Ising model on the tetragonal lattice of chains: how to share the energy among clusters

The infinite tetragonal lattice of chains consists of the integer points (x, y, z), with metric R² = 3x² + 3y² + z². Each site has a spin σ = ±1, and H = Σ J σᵢσⱼ − Σ h σᵢ, counting each pair once, with couplings labelled by symmetry class.

class | R² | example | pairs per site
1 | 1 | (0,0,0) to (0,0,1) | 1
2 | 3 | (0,0,0) to (1,0,0) | 2
3 | 4 | (0,0,0) to (1,0,1), Δz = ±1 | 4
3′ | 4 | (0,0,0) to (0,0,2), Δz = ±2 | 1

Bound the ground-state energy per site, E₀, for (J₁, J₂, J₃, J₃′, h) = (4, 1, −2, 1, 5), (4, −2, 1, 1, 8) and (3, −1, 1, 1, 13).

With spatial averages M = ⟨σ⟩ and C = ⟨σᵢσⱼ⟩, the energy per site is E = J₁C₁ + 2J₂C₂ + 4J₃C₃ + J₃′C₃′ − hM. If a cluster's energy ε averages to E over its symmetry images, then E₀ ≥ min ε. Equal shares divide each coefficient by the number of such terms in the cluster. Optimized shares, from a linear program, move weight between terms that are congruent under the lattice's symmetries. Consistent marginals also allow differences of congruent products that are not in H, which average to zero too. Every bound is checked exactly on all states. The clusters need not be nested, and a site's letter also stands for its value.

sites | cluster | terms in M, C₁, C₂, C₃, C₃′ | states up to symmetry
7 | a (0,0,−1), b (0,−1,0), c (−1,0,0), d (0,0,0), e (1,0,0), f (0,1,0), g (0,0,1) | 7, 2, 4, 8, 1 | 36
9 | a (0,0,−2), b (0,0,−1), c (0,−1,0), d (−1,0,0), e (0,0,0), f (1,0,0), g (0,1,0), k (0,0,1), l (0,0,2) | 9, 4, 4, 8, 3 | 120
12 | a (0,0,0), b (1,0,0), c (0,1,0), d (1,1,0), e (0,0,1), f (1,0,1), g (0,1,1), k (1,1,1), l (0,0,2), m (1,0,2), o (0,1,2), p (1,1,2) | 12, 8, 12, 16, 4 | 378
14 | a (0,0,−2), b (0,0,−1), c (0,−1,0), d (−1,0,0), e (0,0,0), f (1,0,0), g (0,1,0), k (0,−1,1), l (−1,0,1), m (0,0,1), o (1,0,1), p (0,1,1), r (0,0,2), s (0,0,3) | 14, 9, 8, 16, 4 | 1812

The 7-site cluster can be checked by hand. The table below lists its states up to symmetry, with their sums of the terms in M, C₁, C₂, C₃, C₃′, and their energies.
For (4, 1, −2, 1, 5), equal shares for (M, C₁, C₂, C₃, C₃′) are (−5/7, 2, 1/2, −1, 1), which gives ε₁ ≥ −116/7. Adding (25/28)(a + g) − (25/14)d, which averages to 0, gives ε₁′ ≥ −13.
For (4, −2, 1, 1, 8), equal shares are (−8/7, 2, −1, 1/2, 1), which gives ε₂ ≥ −101/7. Adding −(6/7)(a + g) + (3/7)(b + c + e + f), which averages to 0, gives ε₂′ ≥ −11.
For (3, −1, 1, 1, 13), equal shares are (−13/7, 3/2, −1/2, 1/2, 1), which gives ε₃ ≥ −95/7. Adding −(23/14)(a + g) + (23/28)(b + c + e + f), which averages to 0, gives ε₃′ ≥ −9.

abcdefg | sums of its terms | 14ε₁ | 14ε₁′ | 14ε₂ | 7ε₂′ | 14ε₃ | 14ε₃′
+++++++ | 7, 2, 4, 8, 1 | −84 | −84 | −42 | −21 | −98 | −98
++++++− | 5, 0, 4, 0, −1 | −36 | −61 | −150 | −63 | −172 | −126
+++++−+ | 5, 2, 2, 4, 1 | −22 | −22 | −10 | −11 | −60 | −83
+++++−− | 3, 0, 2, 0, −1 | −30 | −55 | −90 | −39 | −106 | −83
++++−−+ | 3, 2, 0, 0, 1 | 40 | 40 | 22 | −1 | −22 | −68
++++−−− | 1, 0, 0, 0, −1 | −24 | −49 | −30 | −15 | −40 | −40
+++−+++ | 5, −2, −4, 8, 1 | −232 | −182 | −10 | −5 | −74 | −74
+++−++− | 3, 0, −4, 0, −1 | −72 | −47 | −6 | 9 | −64 | −18
+++−+−+ | 3, −2, −2, 4, 1 | −142 | −92 | −34 | −23 | −64 | −87
+++−+−− | 1, 0, −2, 0, −1 | −38 | −13 | −2 | 5 | −26 | −3
+++−−−+ | 1, −2, 0, 0, 1 | −52 | −2 | −58 | −41 | −54 | −100
+++−−−− | −1, 0, 0, 0, −1 | −4 | 21 | 2 | 1 | 12 | 12
++−+−++ | 3, 2, 0, 0, 1 | 40 | 40 | 22 | −1 | −22 | −68
++−+−+− | 1, 0, 0, 0, −1 | −24 | −49 | −30 | −15 | −40 | −40
++−+−−+ | 1, 2, −2, −4, 1 | 102 | 102 | 54 | 9 | 16 | −53
++−+−−− | −1, 0, −2, 0, −1 | −18 | −43 | 30 | 9 | 26 | 3
++−−−++ | 1, −2, 0, 0, 1 | −52 | −2 | −58 | −41 | −54 | −100
++−−−+− | −1, 0, 0, 0, −1 | −4 | 21 | 2 | 1 | 12 | 12
++−−−−+ | −1, −2, 2, −4, 1 | 38 | 88 | −82 | −59 | −44 | −113
++−−−−− | −3, 0, 2, 0, −1 | 30 | 55 | 6 | −3 | 50 | 27
+−−+−−+ | −1, 2, −4, −8, 1 | 164 | 164 | 86 | 19 | 54 | −38
+−−+−−− | −3, 0, −4, 0, −1 | −12 | −37 | 90 | 33 | 92 | 46
+−−−−−+ | −3, −2, 4, −8, 1 | 128 | 178 | −106 | −77 | −34 | −126
+−−−−−− | −5, 0, 4, 0, −1 | 64 | 89 | 10 | −7 | 88 | 42
−+++++− | 3, −2, 4, −8, 1 | 68 | 18 | −202 | −77 | −190 | −98
−++++−− | 1, −2, 2, −4, 1 | 18 | −32 | −114 | −39 | −96 | −27
−+++−−− | −1, −2, 0, 0, 1 | −32 | −82 | −26 | −1 | −2 | 44
−++−++− | 1, 2, −4, −8, 1 | 144 | 144 | 54 | 51 | 2 | 94
−++−+−− | −1, 2, −2, −4, 1 | 122 | 122 | 86 | 61 | 68 | 137
−++−−−− | −3, 2, 0, 0, 1 | 100 | 100 | 118 | 71 | 134 | 180
−+−+−+− | −1, −2, 0, 0, 1 | −32 | −82 | −26 | −1 | −2 | 44
−+−+−−− | −3, −2, −2, 4, 1 | −82 | −132 | 62 | 37 | 92 | 115
−+−−−+− | −3, 2, 0, 0, 1 | 100 | 100 | 118 | 71 | 134 | 180
−+−−−−− | −5, 2, 2, 4, 1 | 78 | 78 | 150 | 81 | 200 | 223
−−−+−−− | −5, −2, −4, 8, 1 | −132 | −182 | 150 | 75 | 186 | 186
−−−−−−− | −7, 2, 4, 8, 1 | 56 | 56 | 182 | 91 | 266 | 266

For (4, 1, −2, 1, 5), take σ = −1 only where x + y + z ≡ 0 mod 2 (2-site cell). Its moments (M, C₁, C₂, C₃, C₃′) are (0, −1, −1, 1, 1), so E₀ ≤ −13. The table gives a lowest state of each cluster under equal shares, and its lower bounds. Gaps, in brackets, are relative to the ordering energy (a uniformly random configuration’s energy minus this one’s), 13. Consistent marginals gain nothing over optimized shares on these clusters. An entry “same” repeats the bound to its left.

sites | lowest state | equal | optimized
7 | +++−+++ | −116/7 (27%) | −13
9 | −+++−+++− | −44/3 (13%) | −13
12 | +−−+−++−+−−+ | −13 | same
14 | ++++−++−−+−−−+ | −1679/126 (2.5%) | −13

So E₀ = −13. On 7 sites equal shares pick +++−+++, which, averaged over the cluster's symmetries, gives ⟨d⟩ = −1 but ⟨a⟩ = 1, although these are congruent.

For (4, −2, 1, 1, 8), take σ = −1 only where z ≡ 0 mod 2 (2-site cell). Its moments are (0, −1, 1, −1, 1), so E₀ ≤ −11. Gaps, in brackets, are relative to the ordering energy, 11. Consistent marginals gain nothing over optimized shares on these clusters.

sites | lowest state | equal | optimized
7 | −+++++− | −101/7 (31%) | −11
9 | +−+++++−+ | −139/9 (40%) | −11
12 | ++++−−−−++++ | −41/3 (24%) | −11
14 | ++−−−−−+++++−+ | −1481/126 (6.9%) | −11

So E₀ = −11. On 7 sites equal shares pick −+++++−, which gives ⟨b⟩ = 1 but ⟨a⟩ = −1.

For (3, −1, 1, 1, 13), take σ = −1 only where z ≡ 0 mod 3 (3-site cell). Its moments are (1/3, −1/3, 1, −1/3, −1/3), so E₀ ≤ −9. Gaps, in brackets, are relative to the ordering energy, 9. Consistent marginals gain nothing over optimized shares on these clusters.

sites | lowest state | equal | optimized
7 | −+++++− | −95/7 (51%) | −9
9 | +−+++++−+ | −137/9 (69%) | −9
12 | ++++−−−−++++ | −37/3 (37%) | −9
14 | +−++++++++++−+ | −230/21 (22%) | −9

So E₀ = −9.

The linear programs for the two largest clusters took 0.2 s on 12 sites and 1 s on 14 sites.